An infinite planar polyene chain of CCl, with a cell of 4.7 bohr and model ions

The chain runs along x with period a = 4.7 bohr, and each cell holds C at (0, 0.65, 0), (1/2, −0.65, 0) and Cl at (0, 4, 0), (1/2, −4, 0), given as (x/a, y, z) with y and z in bohr. The atoms are clamped model ions, with Z = 4, r_c = 0.74 for C, and Z = 7, r_c = 0.74 for Cl. They repel as point charges, and attract an electron by −Z[erf(2r/r_c + 2) + erf(2r/r_c − 2)]/2r. Electrons, N = 22 per cell, move in all of three-dimensional space with kinetic energy p²/2 and repulsion 1/r (atomic units). Bound the ground-state energy per cell, e, in the limit of long periodic supercells.

Bounds are rounded outwards (lower ones down, upper ones up). Gaps and percentages come from the printed numbers.

From below. Replace the repulsion by erf(r/s)/r with s = 1.3, which is smaller and has a positive Fourier transform. Its energy then lies above its tangent at any reference charge (Onsager). Neutralize each ion by Gaussian clouds ∝ exp(−r²/w²), with the charges C 2.2 (w = 1.4) + 1.8 (w = 2.1); Cl 3.9 (w = 1.5) + 3.1 (w = 1.7). The electrons become independent, and a cloud of charge q adds q erf(r/√(w² + s²))/r to its ion's potential, which makes it short-ranged:

r | 0.4 | 0.8 | 2 | 4
C | 1.1 | −0.93 | −0.38 | −0.012
Cl | 2.1 | −1.5 | −0.59 | −0.011

The constants per cell are −N/(s√π) = −9.548 for the electrons' self-energy, −27.887 for the clouds', and 3.939 from the leftover repulsions Σqq′ erfc(d/√(w² + w′² + s²))/d between sites at distance d. They come from these pairs, at unrounded d:

pair | d | number per cell | energy
C–C | 2.686 | 2 | 2.042
C–Cl | 3.350 | 2 | 1.326
C–C | 4.700 | 2 | 0.131
Cl–Cl | 4.700 | 2 | 0.223
C–Cl | 5.210 | 4 | 0.155
others | – | – | 0.062

Neumann walls can only lower the levels, so cut space at a centred tube of cross-section 17 × 9. Outside it the potential exceeds −0.016, so nothing there lies below the Fermi level, −0.0338. Each screened ion's potential is negative from the walls on, so adding its mirror images lowers the potential inside and makes it periodic. Those bands are certified with 3529 cosine and plane waves, where a Schur complement for the others costs 0.013, and on 21 k-points, where concavity in k costs 0.011. With both allowances they sum to at least −9.922, and the occupied ones, with all but the farthest waves' part of that complement, are:

band | parity | near k = 0 | sampled range | electrons | energy
1 | even in z | −0.998 | −0.998 to −0.873 | 2 | −1.895
2 | even in z | −0.927 | −0.927 to −0.869 | 2 | −1.794
3 | even in z | −0.818 | −0.818 to −0.676 | 2 | −1.536
4 | even in z | −0.484 | −0.675 to −0.472 | 2 | −1.062
5 | even in z | −0.335 | −0.416 to −0.332 | 2 | −0.753
6 | even in z | −0.189 | −0.415 to −0.189 | 2 | −0.658
7 | odd in z | −0.340 | −0.340 to −0.219 | 2 | −0.579
8 | even in z | −0.076 | −0.333 to −0.076 | 2 | −0.462
9 | even in z | −0.042 | −0.317 to −0.042 | 2 | −0.401
10 | odd in z | −0.287 | −0.287 to −0.217 | 2 | −0.505
11 | odd in z | −0.186 | −0.186 to −0.028 | 1.9 | −0.260
12 | even in z | −0.026 | −0.034 to 0.044 | 0.1 | −0.003
The energies total −9.908. Concavity, the farthest waves and rounding take off another 0.014.

From above. Take Bloch orbitals that vanish on the walls (3127 waves, periodic parts frozen around each of 7 k-points). Confining the electric field to the tube can only raise its energy (Thomson), which bounds the electrostatics by an Ewald sum over mirror images, whose cores only repel. The freezing damps exchange at separation r by no more than a factor 1 − (r/18)², and what lies beyond is negative and dropped.

trial state | kinetic | ions and Hartree ≤ | exchange ≤ | e ≤ | time
unpolarized | 15.142 | −43.099 | −7.768 | −35.72 | 12 s

The lower bound depends on the clouds as follows, each with its own s. The sums list the three constants in the order above, and gaps are relative to the trial state's exchange energy.

clouds | s | constants + bands | e ≥ | gap to −35.72, over 7.768 | time
points (w = 0) | 2 | −6.206 − 36.672 + 1.015 − 7.632 | −49.50 | 177% | 9 s
C 4 (w = 1.7); Cl 7 (w = 1.6) | 1.3 | −9.548 − 27.793 + 3.735 − 9.815 | −43.43 | 99% | 9 s
C 2.2 (w = 1.4) + 1.8 (w = 2.1); Cl 3.9 (w = 1.5) + 3.1 (w = 1.7) | 1.3 | −9.548 − 27.887 + 3.939 − 9.922 | −43.42 | 99% | 10 s

At fixed clouds, s trades two losses, measured here in the best trial state: the dropped repulsion erfc(r/s)/r, mirror images included, and the energy of the density's fluctuations about its mean.

s | dropped repulsion | fluctuations | constants + bands | e ≥
0.59 | 0.705 | 13.9 | −21.038 − 31.121 + 2.739 − 2.893 | −52.32
0.91 | 1.72 | 7.11 | −13.640 − 29.836 + 3.153 − 4.942 | −45.27
1.3 | 3.57 | 3.81 | −9.548 − 27.887 + 3.939 − 9.922 | −43.42
1.6 | 5.42 | 2.58 | −7.758 − 26.266 + 4.779 − 15.063 | −44.31
2 | 8.34 | 1.66 | −6.206 − 24.116 + 6.241 − 22.790 | −46.88

The walls can also be moved in. The spreads are the electrons' uncertified rms y and z.

tube | potential outside ≥ | e ≥ (Neumann) | spread | e ≤ (Dirichlet) | spread
13 × 5 | −0.83 | −52.30 | some at the floor | −33.56 | 3.35, 0.943
15 × 7 | −0.13 | −43.66 | some at the floor | −35.48 | 3.38, 1.11
17 × 9 | −0.016 | −43.42 | 3.38, 1.14 | −35.72 | 3.40, 1.17

So −43.42 ≤ e ≤ −35.72, a gap of 0.350 per electron. Per cell it is 99% of the trial exchange energy and 22% of the upper bound's size. Narrowing the tube to 13 × 5 costs 8.88 below and 2.16 above, and there the proved floor outside, which is not sharp, limits the Fermi level. At s = 1.3 the two losses make up 46.4% and 49.5% of the gap, and the band sum's allowances 0.3%, which leaves 3.8% for the rest.